How much do the electrons of Md²⁺ repel?

The mendelevium ion Md²⁺ has 99 electrons and a fixed nucleus, with H = Σᵢ(−½∇ᵢ² − 101/rᵢ) + W (continuum, nonrelativistic, atomic units), where W sums 1/rᵢⱼ over 4851 pairs. Bound ⟨W⟩ and ⟨Σ1/rᵢ⟩ in an exact ground state, of energy E.

Bounds are rounded outwards (lower ones down, upper ones up). The gap and percentages come from the printed numbers.

The Hartree–Fock determinant [Rn] 5f¹³ ²F° gives E ≤ −32030. So for any number t, a lower bound L on H + tW gives, in the ground state, t⟨W⟩ ≥ L − E ≥ L + 32030. Smearing the 99 electrons to Gaussians of width s lowers their repulsion, and their difference from a screening charge (charges q shaped like exp(−r²/a²)) has a positive Coulomb energy. Dropping that square gives Onsager's inequality W ≥ Σᵢu(rᵢ) − D, with u(r) = maxₛ[Σq erf(r/√(a² + s²))/r − 1/(√(2π)s)] and D = ΣΣqq′/√(π(a² + a′²)). That leaves independent electrons, whose lowest levels we add up. At t = 0, (q, a) = (3.8, 0.021), (15, 0.076), (38.1, 0.23), (40.3, 0.75) gives D ≤ 12366.12 (the unrounded sum of self-energies near 274, 1181, 2518, 864 and cross terms near 816, 707, 230, 2662, 905, 2209). At a few radii, with one term for each Gaussian and the smeared electron's self-energy last, adding the terms as rounded:

r | best s | u(r) | screened charge 101 − ru
0.01 | 0.011 | 171 + 219 + 187 + 61 − 36 = 602 | 95.0
0.03 | 0.016 | 113 + 208 + 185 + 61 − 25 = 542 | 84.7
0.1 | 0.034 | 38.0 + 136.6 + 174.1 + 60.2 − 11.7 = 397.2 | 61.3
0.3 | 0.081 | 12.7 + 50.0 + 116.6 + 57.2 − 4.9 = 231.6 | 31.5
1 | 0.28 | 3.80 + 15.00 + 38.10 + 37.18 − 1.42 = 92.66 | 8.3
3 | 1.2 | 1.27 + 5.00 + 12.69 + 13.40 − 0.33 = 32.03 | 4.9

Lower bounds on the filled levels of −½∇² − 101/r + u are 1s² −4514.63, 2s² −803.80, 2p⁶ −782.05, 3s² −211.32, 3p⁶ −200.02, 3d¹⁰ −178.41, 4s² −57.15, 4p⁶ −51.66, 4d¹⁰ −41.25, 4f¹⁴ −26.67, 5s² −13.55, 5p⁶ −11.24, 5d¹⁰ −7.09, 6s² −2.83, 6p⁶ −2.22, 5f¹³ −2.06, so E ≥ −20157.36 − 12366.12 ≥ −32524. That gap, 494 or 1.5% of the upper bound's size, gets divided by t, so t can't be small, while a large t distorts the atom.

The ground state's kinetic energy is |E| (virial theorem), so rescaling it gives the sharper 2|E| − t⟨W⟩ ≤ 2√(|E||L|). As |E| − √(|E||L|) grows with |E| here, 32030 may stand for |E|. The table shows both versions.

t | L | ⟨W⟩, plain | ⟨W⟩, rescaled
−1 | −48761 | ≤ 16731 | ≤ 14980
−0.7 | −43012 | ≤ 15689 | ≤ 14535
−0.5 | −39572 | ≤ 15084 | ≤ 14288
−0.3 | −36464 | ≤ 14780 | ≤ 14302
−0.2 | −35055 | ≤ 15125 | ≤ 14784
−0.15 | −34389 | ≤ 15727 | ≤ 15448
−0.07 | −33368 | ≤ 19115 | ≤ 18919
0.07 | −31736 | ≥ 4200 | ≥ 4209
0.15 | −30919 | ≥ 7406 | ≥ 7472
0.2 | −30443 | ≥ 7935 | ≥ 8035
0.3 | −29557 | ≥ 8243 | ≥ 8408
0.5 | −28044 | ≥ 7972 | ≥ 8236
0.7 | −26809 | ≥ 7458 | ≥ 7790

At t = −0.5, with u and D multiplied by 0.5, (q, a) = (2.3, 0.016), (9.4, 0.052), (29.9, 0.14), (57.3, 0.36) gives 0.5D ≤ 8603.47 (the unrounded sum of self-energies near 66.0, 339, 1274, 1819 and cross terms near 224, 275, 206, 1062, 835, 2502) and, per electron, the lower bounds 1s² −4757.09, 2s² −993.27, 2p⁶ −981.31, 3s² −349.97, 3p⁶ −343.04, 3d¹⁰ −329.78, 4s² −157.22, 4p⁶ −153.28, 4d¹⁰ −145.72, 4f¹⁴ −135.04, 5s² −85.15, 5p⁶ −82.96, 5d¹⁰ −78.80, 5f¹⁴ −73.04, 5g⁷ −66.17, so H + tW ≥ −30968.25 − 8603.47 ≥ −39572. Hence ⟨W⟩ ≤ 2(32030 − √(32030 × 39572))/(−0.5) ≤ 14288.

At t = 0.3, with u and D multiplied by 1.3, (q, a) = (4.1, 0.022), (16.6, 0.085), (36.6, 0.28), (21.5, 0.94) gives 1.3D ≤ 11649.42 (the unrounded sum of self-energies near 396, 1681, 2481, 255 and cross terms near 1137, 784, 138, 3046, 555, 1177) and, per electron, the lower bounds 1s² −4426.59, 2s² −742.95, 2p⁶ −716.49, 3s² −174.77, 3p⁶ −161.72, 3d¹⁰ −136.77, 4s² −36.87, 4p⁶ −31.16, 4d¹⁰ −20.52, 4f¹⁴ −6.18, 5s² −4.96, 5p⁶ −3.07, 5d¹⁰ −0.09, 21 at the edge of the continuum −0.01, so H + tW ≥ −17907.45 − 11649.42 ≥ −29557. Hence ⟨W⟩ ≥ 2(32030 − √(32030 × 29557))/0.3 ≥ 8408.

So 8408 ≤ ⟨W⟩ ≤ 14288, around the determinant's 11938. The width is 49% of that value and 12 times the energy gap, and rescaling removed 10% of the plain interval. The virial theorem also gives 101⟨Σ1/rᵢ⟩ = ⟨W⟩ + 2|E|, so ⟨Σ1/rᵢ⟩ is between (8408 + 64060)/101 ≥ 717 and (14288 + 65048)/101 ≤ 786. The determinant has 2 × 100.4 + 2 × 23.9 + 6 × 24.0 + 2 × 9.5 + 6 × 9.5 + 10 × 9.4 + 2 × 4.4 + 6 × 4.3 + 10 × 4.2 + 14 × 4.0 + 2 × 2.1 + 6 × 2.0 + 10 × 1.8 + 13 × 1.3 + 2 × 0.8 + 6 × 0.7 ≈ 752, subshell by subshell. The ratio of repulsion to nuclear attraction, ⟨W⟩/(⟨W⟩ + 2|E|), lies between 0.114 and 0.183.